Two spinless fermions on a ring with a barrier

Two spinless fermions (ħ = m = 1) move in the continuum on a ring of circumference 10, with −5 ≤ x ≤ 5, in the potential v(x) = χ[−0.25, 0.25], where χ is 1 on its interval and 0 elsewhere. They have the Rydberg-dressed repulsion w(r) = 1/[1 + (r/2)⁶] along the chord r = (10/π)|sin(πΔx/10)|. E is the lowest level without flux. What does a flux Φ of half a quantum do?

Bounds, including those on w and one-particle levels, are rounded outwards (lower ones down, upper ones up). Tabulated gaps come from the printed numbers.

The lowest one-particle levels are:
Φ | orbital | free wavenumber | energy to first order in v | certified at least
0 | 1 | 0 | 0 + 0.050 | 0.027
0 | 2, 3 | ±(1/5)π | 0.197 + 0.050 ± 0.049 | 0.198, 0.283
0 | 4, 5 | ±(2/5)π | 0.790 + 0.050 ± 0.047 | 0.792, 0.886
½ | 1, 2 | ±(1/10)π | 0.049 + 0.050 ± 0.050 | 0.049, 0.116
½ | 3, 4 | ±(3/10)π | 0.444 + 0.050 ± 0.048 | 0.445, 0.538
Dropping w gives E ≥ 0.027 + 0.198 = 0.225, and w ≥ w(10/π) ≥ 0.057 raises that to 0.282.

A preliminary trial state gives E ≤ 0.39. Bazley's inequality w ≥ P[P(w + c)⁻¹P]⁻¹P − c holds for any projection P and shift c > 0. If P keeps the orbital products with energy under the cutoff 0.39 + c, all others stay at or above 0.39, and a finite matrix gives the bound. For the orbitals (1,2) alone, ⟨w⟩ ≈ 0.477 − 0.273 ≈ 0.204 would become 1/2.258 − 0.3 ≈ 0.143 at c = 0.3. The cutoff 0.69 keeps (1,2), (1,3) and (2,3), where 1/(w + 0.3) ≈ [[2.258, 0, 0.201], [0, 2.169, 0], [0.201, 0, 1.695]]. From unrounded entries and orbital energies, H becomes [[0.373, 0, −0.053], [0, 0.471, 0], [−0.053, 0, 0.778]], which gives 0.366. The final trial state's main configurations in the first eight orbitals have these uncertified weights.
orbitals | energy | in that matrix's lowest state | in the final trial state
(1,2) | 0.027 + 0.198 = 0.225 | 0.9837 | 0.9536
(2,3) | 0.198 + 0.283 = 0.481 | 0.0163 | 0.0189
(3,4) | 0.283 + 0.792 = 1.075 | left out | 0.0137
(2,5) | 0.198 + 0.886 = 1.084 | left out | 0.0123
(1,4) | 0.027 + 0.792 = 0.819 | left out | 0.0014
all others | – | under 0.0005 | 0.0001

Rayleigh–Ritz gives upper bounds, and gaps are relative to w's effect, 0.158.
c | cutoff | states | lower | upper | gap | time
0.3 | 0.69 | 3 | 0.366 | 0.418 | 33% | 20 ms
1 | 1.39 | 9 | 0.38276 | 0.38354 | 0.49% | 20 ms
3 | 3.39 | 23 | 0.38315 | 0.38333 | 0.11% | 30 ms
10 | 10.39 | 78 | 0.3832183 | 0.3832225 | 0.0027% | 40 ms
So 0.3832183 ≤ E ≤ 0.3832225. Even without w, the enclosures of the orbital energies would leave a gap of 3.2×10⁻⁶. The trial state has ⟨w⟩ ≈ 0.130 and largest natural occupations 0.985, 0.985, 0.015, 0.015.

The same method encloses the other state.
state | bound without w | main orbitals and weight | lower | upper | minus E
lowest level at Φ = ½ | 0.165 | (1,2), 96% | 0.3292384 | 0.3292476 | [−0.0539841, −0.0539707]
The flux lowers the ground state by between 0.0539707 and 0.0539841.

Other repulsions give:
w | ground state at Φ = 0 | at Φ = ½ | shift
0.1/[1 + (r/2)⁶] | [0.24502, 0.24504] | [0.18641, 0.18643] | [−0.05863, −0.05859]
0.25/[1 + (r/2)⁶] | [0.27224, 0.27225] | [0.21458, 0.21460] | [−0.05767, −0.05764]
0.5/[1 + (r/2)⁶] | [0.31300, 0.31301] | [0.25680, 0.25682] | [−0.05621, −0.05618]
1.5/[1 + (r/2)⁶] | [0.44436, 0.44437] | [0.39186, 0.39188] | [−0.05251, −0.05248]